Stretching zero-point energy of BrCCCN

Consider the 4 bonds of BrCCCN, leaving out all other motion: 1 is C–Br (1.784 Å, a = 1.7 Å⁻¹); 2 is C–C (1.218 Å, a = 1.89 Å⁻¹); 3 is C–C (1.375 Å, a = 1.83 Å⁻¹); 4 is C–N (1.165 Å, a = 2.17 Å⁻¹). With Δrᵢ a bond's extension and aᵢ its Morse parameter, let xᵢ = aᵢΔrᵢ ∈ ℝ, pᵢ = −i∂/∂xᵢ and yᵢ = 1 − exp(−xᵢ). Wilson's kinetic matrix and B3LYP/def2-SVP force constants, rounded and without couplings under 0.4%, give symmetric matrices g and f. In cm⁻¹, H = p·gp + y·fy, with

p·gp = 4.677p₁² + 10.04p₂² + 9.409p₃² + 12.28p₄² − 9.027p₁p₂ − 9.718p₂p₃ − 11.16p₃p₄,
y·fy = 39690y₁² + 115400y₂² + 58380y₃² + 101800y₄² + 5067y₁y₂ − 1421y₁y₃ + 1094y₁y₄ + 9087y₂y₃ − 5074y₂y₄ + 8650y₃y₄.

Bound its lowest eigenvalue E. All claims are about this model, not about experiment.

Bounds, including any figure marked "at least", are rounded outwards (lower ones down, upper ones up); within lower bounds, ε and d·η/2 are rounded up. The percentages below come from the printed numbers.

Uncoupled, each bond would be a Morse oscillator with energy √(gᵢᵢfᵢᵢ) − gᵢᵢ/4, in all 429.679 + 1073.880 + 738.794 + 1115.010 = 3357.363. Since |2gᵢⱼpᵢpⱼ| ≤ ε(gᵢᵢpᵢ² + gⱼⱼpⱼ²) for ε = |gᵢⱼ|/√(gᵢᵢgⱼⱼ), and likewise for f, paying for the cross terms leaves the shares (0.341, −0.159, −0.02, 0.48) of the gᵢᵢ and (0.938, 0.882, 0.872, 0.91) of the fᵢᵢ. With a share that is negative, this way of separating the bonds gives no useful bound.

Completing a square with any vector field F(x) gives p·gp ≥ div F − F·g⁻¹F. Take F = N(y − η) for a matrix N with diagonal d, so that div F = Σdᵢ(1 − yᵢ), and put η = f⁻¹d/2. What remains is a quadratic form, and

E ≥ tr N − d·η/2 whenever f − Nᵀg⁻¹N ⪰ 0.

For N = diag(104.9, 306.6, 194.2, 644.1) that matrix has the pivots 32800, 69700, 39100, 17.9, and E ≥ 1249.8 − 1.41. The choice N = √(gf) makes the matrix vanish. Its trace is half the sum of the harmonic frequencies 429.3, 1072.7, 2247.6, 2393.1, which before their rounding is at least 3071.31. It has d = (348.43, 1012.05, 628.19, 1082.64) and η = (0.00413, 0.00422, 0.00472, 0.00520), whose unrounded values give d·η/2 ≤ 7.16.

From above, take the product of exp(−bᵢ(1 − mᵢ)xᵢ + bᵢyᵢ), with b = (92.12, 107.2, 78.77, 91.05) and means ⟨y⟩ = m = (0.00517, 0.00444, 0.00567, 0.00533). Its energy is 1674.60 (kinetic) + 1674.69 (variances) + 8.58 (m·fm). Ritz's method multiplies it by polynomials in y. Each distance below is to the best opposite bound, 3064.15 or 3064.78, relative to the anharmonic correction 7.16.

method | bound | distance | time
N diagonal | ≥ 1248.39 | 25400% | 30 ms
N on bonds that meet (10 entries) | ≥ 2867.2 | 2760% | 30 ms
N full (16 entries) | ≥ 3064.15 | 8.8% | 7 ms
degree 0 (1 function) | ≤ 3357.9 | 4100% | 30 ms
degree 2 (15 functions) | ≤ 3129.0 | 906% | 30 ms
degree 4 (70 functions) | ≤ 3083.4 | 269% | 30 ms
degree 6 (210 functions) | ≤ 3070.8 | 93% | 40 ms
degree 8 (495 functions) | ≤ 3066.8 | 37% | 40 ms
degree 12 (1820 functions) | ≤ 3064.98 | 12% | 90 ms
degree 16 (4845 functions) | ≤ 3064.78 | 8.8% | 200 ms

So 3064.15 ≤ E ≤ 3064.78 for BrCCCN, and the uncoupled value is too high by at least 290.

Forcing some entries of N to zero, and maximizing its trace again, shows what the 5 kinds of pair with the largest |NᵢⱼNⱼᵢ| are worth; the loss is the fall in the lower bound. Couplings are relative to the geometric mean of the diagonal, and the correlation of the y's is the Ritz state's.

pairs | bonds | in g | in f | correlation | loss
(2,3) | C–C, C–C | −0.500 | 0.055 | −0.335 | 410
(3,4) | C–C, C–N | −0.519 | 0.056 | −0.327 | 420
(1,2) | C–Br, C–C | −0.659 | 0.037 | −0.400 | 510
(1,3) | C–Br, C–C | 0 | −0.015 | −0.113 | 100
(2,4) | C–C, C–N | 0 | −0.023 | −0.008 | 40

Gaps and ratios use the printed bounds unless stated. Intermediate decimals and uncertified values are each rounded from full precision. The final lower bound is that of the full N, kept to eight decimals.